Ground-state bootstrap of coupled anharmonic modes

On the whole of ℝ², with ħ = 1, H = ½(p_x² + p_y²) + V and
  V = −x² + 0.1x⁴ + 2y² + y⁴ − 0.1x²y² − 0.5xy².
Bound the ground energy E₀ on both sides.

Bounds, including derived ones, are rounded outwards (lower ones down, upper ones up). Widths, growth factors and percentages come from the printed numbers.

The ground state is invariant under y → −y. The partial derivatives of V are
  V_x = 0.4x³ − 0.2xy² − 0.5y² − 2x
  V_y = −0.2x²y + 4y³ − xy + 4y
Stationarity, ⟨[H, O]⟩ = 0, gives
  O = xp_x: ⟨p_x²⟩ = 0.4⟨x⁴⟩ − 0.2⟨x²y²⟩ − 0.5⟨xy²⟩ − 2⟨x²⟩
  O = yp_y: ⟨p_y²⟩ = −0.2⟨x²y²⟩ + 4⟨y⁴⟩ − ⟨xy²⟩ + 4⟨y²⟩
  O = p_x: 0.4⟨x³⟩ − 0.2⟨xy²⟩ − 0.5⟨y²⟩ − 2⟨x⟩ = 0
So E₀ = ⟨ε⟩, with ε = 0.3x⁴ − 0.3x²y² + 3y⁴ − 1.25xy² − 2x² + 4y².

Every state has ⟨O†O⟩ ≥ 0, and the ground state also has ⟨O†[H, O]⟩ ≥ 0, as O cannot lower its energy. For O = ∂_x + W, with a polynomial W, these are ⟨P⟩ ≥ 0 and ⟨N⟩ ≥ 0, where
  P = xV_x + W² − W_x, N = ½V_xx − 2WV_x + 0.5|∇W|², and likewise in the other variables.

From below:
  O = ∂_x − 0.3 + 0.1x + 0.1x² − 1.3y²: P₁ = 0.41x⁴ − 0.46x²y² + 1.69y⁴ + 0.02x³ − 0.76xy² − 2.05x² + 0.78y² − 0.26x − 0.01
  O = ∂_y + 2y − 0.2xy: P₂ = −0.16x²y² + 4y⁴ − 1.8xy² + 8y² + 0.2x − 2
  ε − 0.5P₁ − 0.5P₂ = 0.095x⁴ + 0.01x²y² + 0.155y⁴ − 0.01x³ + 0.03xy² − 0.975x² − 0.39y² + 0.03x + 1.005
This equals −1.75 + vᵀGv, where the positive pivots of G's Gaussian elimination show that it is a sum of squares:
  v = (y², x², x, 1), G = [0.155, 0.005, 0.015, −0.195; 0.005, 0.095, −0.005, −0.49; 0.015, −0.005, 0.005, 0.015; −0.195, −0.49, 0.015, 2.755], pivots ≈ 0.16, 0.095, 0.0032, 0.032
Hence E₀ ≥ −1.75.

From above:
  O = ∂_x + 0.5x: N₃ = −0.4x⁴ + 0.2x²y² + 0.5xy² + 2.6x² − 0.1y² − 0.875
  O = ∂_y + 2.7y: N₄ = 1.08x²y² − 21.6y⁴ + 5.4xy² − 0.1x² − 15.6y² − 0.5x + 5.645
  −ε − 0.8N₃ − 0.2N₄ = 0.02x⁴ − 0.076x²y² + 1.32y⁴ − 0.23xy² − 0.06x² − 0.8y² + 0.1x − 0.429
This equals −0.74 + vᵀGv:
  v = (y², x², x, 1), G = [1.32, −0.038, −0.115, −0.4; −0.038, 0.02, 0, −0.04; −0.115, 0, 0.02, 0.05; −0.4, −0.04, 0.05, 0.311], pivots ≈ 1.3, 0.019, 0.0094, 0.045
Hence E₀ ≤ 0.74.

Give weight 1 to x and y and weight 2 to each momentum. Both conditions, for all O up to a total weight, and stationarity, for products of two such O, form a semidefinite program in the moments. Its least and greatest ⟨H⟩ bound E₀, and its duals are checked exactly. The width between the bounds is relative to the zero-point energy, E₀ − min V ≈ 1.74.

constraints | free moments | lower | upper | width | seconds
⟨V⟩ with position moments only | 8 | −2.5001 | none | — | 0.01
weight 2, without ⟨O†[H, O]⟩ ≥ 0 | 7 | −1.57 | none | — | 0.02
weight 2 (8 operators) | 10 | −1.57 | 0.54 | 1.2 | 0.02
weight 3 (16 operators) | 20 | −0.813 | 0.38 | 0.69 | 0.05
weight 4 (30 operators) | 30 | −0.7585 | −0.14 | 0.36 | 0.2
weight 5 (50 operators) | 48 | −0.757172 | −0.30 | 0.26 | 0.6
weight 6 (80 operators) | 65 | −0.7571229 | −0.723 | 0.020 | 2
weight 7 (120 operators) | 93 | −0.75712046 | −0.757107 | 7.7×10⁻⁶ | 12
weight 8 (175 operators) | 119 | −0.75712039 | −0.75712035 | 2.3×10⁻⁸ | 70

Trial states give E₀ ≤ −0.7526 (Hartree product) and E₀ ≤ −0.75712034 (44 oscillator states a variable). The bootstrap's upper bound passes the first at weight 7.

With constraints left out at weight 6, each bound's distance from the opposite end of the best interval, [−0.75712039, −0.75712035], grows by the factor in brackets:

restriction | lower | upper
no product of two momenta | −0.757174 (×21) | −0.29 (×14)
no O above weight 2 mixes variables | −0.757181 (×24) | −0.30 (×13)
⟨O†O⟩ only without momenta | −0.757179 (×23) | −0.32 (×13)
⟨O†O⟩ only to weight 5 | −0.757162 (×16) | −0.34 (×12)
no O of weight 6 acts on y | −0.7571247 (×1.7) | −0.30 (×13)

The same constraints bound other means. The further columns are uncertified.

mean of | certified at weight 6 | a loose optimum at weight 2, without ⟨O†[H, O]⟩ ≥ 0 | Hartree product state
x | [1.80, 2.12] | 0.041 | 2.11
x² | [4.713, 4.740] | 5.19 | 4.74
y² | [0.2551, 0.2608] | 0.27 | 0.26
x²y² | [1.242, 1.278] | 1.38 | 1.23
x⁴ | [27.08, 27.34] | 26.96 | 27.29
p_x² | [0.9129, 0.9179] | 0.065 | 0.92

The variance of x is at least 0.218, so the dipole sum rule makes its polarizability at least 4 × 0.218² ≥ 0.190. A Gaussian with variances 0.26 and 0.25, centred at (2.1, 0), gives E₀ ≤ −0.7279, above the best upper bound by 1.7% of the zero-point energy. The harmonic approximation min V + ½Σω, with min V ≈ −2.5 and ω ≈ 2, 2.29, gives −0.355, which is provably too high.